Weighted cluster bounds for the attractive Hubbard model on a chain with four-rings, pentagons and five sites per cell at n = 1

Spin-½ electrons move on an infinite one-dimensional lattice with sites A, B, C, D and E in each cell. Each cell's bonds, with the far end's cell offset in brackets, are of three types:
  α: A–B, A–E, B–A(1), E–A(1)
  β: B–D, C–E
  γ: C–D
Coordination numbers are 4 for A, 3 for B and E, and 2 for C and D.

  H = −Σ_bonds t T_ij + Σ_sites U d_i,

with T_ij = Σ_σ (c†_iσ c_jσ + h.c.), n_i = n_i↑ + n_i↓ and d_i = n_i↑ n_i↓. Here t = 1 and U = −8. There is n = 1 electron per site, and e is the ground-state energy per site. How well do clusters of 2 to 8 sites, and stars, bound e from below?

Bounds are rounded outwards (lower ones down, upper ones up), and levels are rounded down unless marked “about”. Unless stated otherwise, gaps and percentages come from the printed numbers.

Single bonds. Sharing each site's terms equally among its bonds writes H − μ Σ n_i, with μ = −4, as a sum of two-site operators h.
  α, 4 per cell (1 = A, 2 = B): h = −T_12 − 2 d_1 − (8/3) d_2 + n_1 + (4/3) n_2. With N = 0 to 4 electrons the lowest levels are 0, 7/6 − (1/6)√37 ≥ 0.1528, 7/6 − (1/6)√193 ≥ −1.1488, 7/6 − (1/6)√37 ≥ 0.1528 and 0.
  β, 2 per cell (1 = B, 2 = D): h = −T_12 − (8/3) d_1 − 4 d_2 + (4/3) n_1 + 2 n_2. The levels are 0, 5/3 − (1/3)√10 ≥ 0.6125, 5/3 − (1/3)√61 ≥ −0.9368, 5/3 − (1/3)√10 ≥ 0.6125 and 0.
  γ, 1 per cell (1 = C, 2 = D): h = −T_12 − 4(d_1 + d_2) + 2(n_1 + n_2). The levels are 0, 1, 2 − 2√2 ≥ −0.8285, 1 and 0.
A cell has ⟨Σ n_i⟩ = 5, so e ≥ [4 × (−1.1488) + 2 × (−0.9368) − 0.8285 − 4 × 5]/5 ≥ −5.4595.

Stars. Give each site its own terms, with μ = −4, and half of each of its bonds. Its neighbours then enter through a single orbital 2, with hopping ½√(Σt²).
  A: Σt² = 4 × 1², so h = −T_12 − 8 d_1 + 4 n_1, with lowest levels 0, 2 − √5 ≥ −0.2361, 2 − 2√2 ≥ −0.8285, 2 − √5 ≥ −0.2361 and 0 for N = 0 to 4.
  B and E: Σt² = 3 × 1², so h = −√0.75 T_12 − 8 d_1 + 4 n_1, with lowest levels 0, 2 − 0.5√19 ≥ −0.1795, 2 − √7 ≥ −0.6458, 2 − 0.5√19 ≥ −0.1795 and 0 for N = 0 to 4.
  C and D: Σt² = 2 × 1², so h = −√0.5 T_12 − 8 d_1 + 4 n_1, with lowest levels 0, 2 − 1.5√2 ≥ −0.1214, 2 − √6 ≥ −0.4495, 2 − 1.5√2 ≥ −0.1214 and 0 for N = 0 to 4.
So e ≥ [−0.8285 + 2 × (−0.6458) + 2 × (−0.4495) − 4 × 5]/5 ≥ −4.6039.

Upper bounds come from trial states. Uncorrelated sites, filled at random so as to minimize just the on-site terms, have energy −4. A BCS state (on-site pair amplitudes up to 0.47) gives e ≤ −4.3366. Matrix-product states of bond dimension 16, 40 and 100 give e ≤ −4.3708, −4.3967 and −4.4049. A gap is the distance from a lower bound to −4.4049, relative to the energy −4 + 4.4049 = 0.4049 gained over the uncorrelated sites.

Anderson's clusters. Averaging a ground state over the lattice's symmetries keeps its energy and gives equivalent terms equal means. The equivalent sites are B ~ E and C ~ D. So if a cluster operator h has the same total coefficient, for each type of term, as one cell of H − μ Σ n_i, then 5e − 5μ = ⟨h⟩, which is at least the lowest level λ of h over all sectors of particle number and Sᶻ. Each bound has its own best μ, and a cluster's means refer to a mixture of the lowest states of h with the right density. Several clusters (I, II, …) may share h, and then their λ add. In equal sharing, each of them counts once for every symmetric copy that it has per cell. The table gives the lower bound on e when each total is shared equally, and when the shares are optimized. Sites are named by position, so B1 is site B of cell 1.
row | sites | shape | bonds | largest sector | equal weights | optimized | gap | seconds
(a) | B0 C0 D0; A0 B0 E0 | path; path | 1β 1γ; 2α | 9 | −4.9681 | −4.8694 | 115% | 0.1
(b) | B0 C0 D0; A0 B0 D0 | path; path | 1β 1γ; 1α 1β | 9 | −5.1473 | −4.9758 | 141% | 0.1
(c) | A0 B0 C0 D0 | path | 1α 1β 1γ | 36 | −4.9752 | −4.9569 | 136% | <0.1
(d) | A0 B0 C0 D0 E0 | 5-ring | 2α 2β 1γ | 100 | −4.6653 | −4.6653 | 64% | <0.1
(e) | A0 B0 C0 D0 A1 | tree | 2α 1β 1γ | 100 | −4.6393 | −4.6133 | 51% | <0.1
(f) | A0 B0 C0 D0 E0 A1 | 4-ring, two 5-rings | 4α 2β 1γ | 400 | −4.4953 | −4.4953 | 22% | 0.1
(g) | A0 B0 C0 D0 E0 A1 B1 | 4-ring, two 5-rings, one dangling site | 5α 2β 1γ | 1225 | −4.5195 | −4.4597 | 14% | 1
(h) | A0 B0 C0 D0 E0 A1 B1 E1 | 4-ring, two 5-rings, two dangling sites | 6α 2β 1γ | 4900 | −4.5272 | −4.4359 | 7.7% | 4
With equal weights (c), (g) and (h) each lose to some smaller cluster. Optimized, (g) with 7 sites beats every equal-weight row. At equal size, optimized (e) beats (d) despite having fewer bonds.

Number the sites as listed, from 1. Row (a) has bonds β 13, γ 23 in I and α 12 13 in II. Its optimized weights, at μ = −4, round to
  h on I = −2 T_13 − T_23 − 3.92 d_1 + 0.07 d_2 − 16.07 d_3 + 1.96 n_1 − 0.04 n_2 + 8.04 n_3.
  h on II = −4(T_12 + T_13)/2 − 8 d_1 − 12.08(d_2 + d_3)/2 + 4 n_1 + 6.04(n_2 + n_3)/2.
With 0, 1, 2, … electrons the lowest levels are about 0.00, −0.20, −1.622, −1.627, −1.633, −0.19, 0.00 on I; 0.00, 0.64, −2.719, −0.84, −2.719, 0.64, 0.00 on II. The proved minima give e ≥ [−1.6327 − 2.7193 − 4 × 5]/5 = −4.8704. A separate certificate, not shown, has less rounded coefficients, and its own minima over all particle numbers give −4.8694.

Row (e) has bonds α 12 25, β 24, γ 34. Its optimized weights, at μ = −4, round to
  h = −4(T_12 + T_25)/2 − 2 T_24 − T_34 − 8(d_1 + d_5)/2 − 16 d_2 + 0.66 d_3 − 16.66 d_4 + 4(n_1 + n_5)/2 + 8 n_2 − 0.33 n_3 + 8.33 n_4.
The levels are about 0.00, −0.45, −2.62, −3.067, −3.066, −3.067, −3.066, −3.067, −2.62, −0.45, 0.00. The proved minimum gives e ≥ [−3.0670 − 4 × 5]/5 = −4.6134. A separate certificate with less rounded coefficients gives −4.6133.

Row (h) has bonds α 12 15 26 56 67 68, β 24 35, γ 34. In its certificate, at μ = −4.05, h is the sum over rows of the coefficient times the average of the operators.
operators | equal share | mean at equal shares (uncertified) | optimized coefficient, rounded
T_ij on α bonds, total −4:
  T_12, T_15 | 1/3 | 0.64 | −1.17
  T_26, T_56 | 1/3 | 0.46 | −2.08
  T_67, T_68 | 1/3 | 0.78 | −0.75
d_i on A, total −8:
  d_1 | 1/2 | 0.58 | −0.59
  d_6 | 1/2 | 0.51 | −7.41
d_i on B and E, total −16:
  d_2, d_5 | 1/2 | 0.46 | −16
  d_7, d_8 | 1/2 | 0.23 | 0
n_i on A, total 4.05:
  n_1 | 1/2 | 1.26 | 0.32
  n_6 | 1/2 | 1.20 | 3.73
n_i on B and E, total 8.1:
  n_2, n_5 | 1/2 | 1.07 | 8.1
  n_7, n_8 | 1/2 | 0.52 | 0
The terms that leave no choice add −2(T_24 + T_35)/2 − T_34 − 16(d_3 + d_4)/2 + 8.1(n_3 + n_4)/2.
The levels are about 0.00, −0.10, −1.12, −1.17, −1.72, −1.75, −1.928, −1.928, −1.931, −1.931, −1.931, −1.72, −1.67, −0.80, −0.75, 0.40, 0.50. The proved minimum gives e ≥ [−1.9310 − 4.05 × 5]/5 = −4.4362. A separate certificate with less rounded coefficients gives −4.4359. Equal weights let ⟨n_2⟩ exceed ⟨n_7⟩ by 0.55, and the optimum brings both to about 1.01.

Reweighting (h) gains 0.0913, or 75% of its gap at equal weights. By the unrounded bounds of separate runs, reweighting only T_ij gives 9% of that gain, only n_i gives 4% and only d_i gives 3%. Reweighting all but T_ij gives 51%, all but n_i gives 12% and all but d_i gives 13%.

The gap 0.0310 of (h) splits among the terms of H by the difference of their uncertified means:
term | coefficient per site | mean in the bound | in the best trial state | part of the gap
T_ij on α bonds | −0.8 | 0.5742 | 0.4843 | 0.0719
T_ij on β bonds | −0.4 | 0.5808 | 0.6014 | −0.0082
T_ij on γ bonds | −0.2 | 0.6573 | 0.6384 | 0.0038
d_i on A | −1.6 | 0.4235 | 0.4406 | −0.0274
d_i on B and E | −3.2 | 0.4508 | 0.4538 | −0.0096
d_i on C and D | −3.2 | 0.4665 | 0.4663 | 0.0006
These approximate parts add up to 0.0311.

Result: −4.4359 ≤ e ≤ −4.4049, a gap of 7.7%. The lower bound comes from the separate certificate for row (h). The best mean-field energy found, −4.3366, is too high by 0.0683 to 0.0993.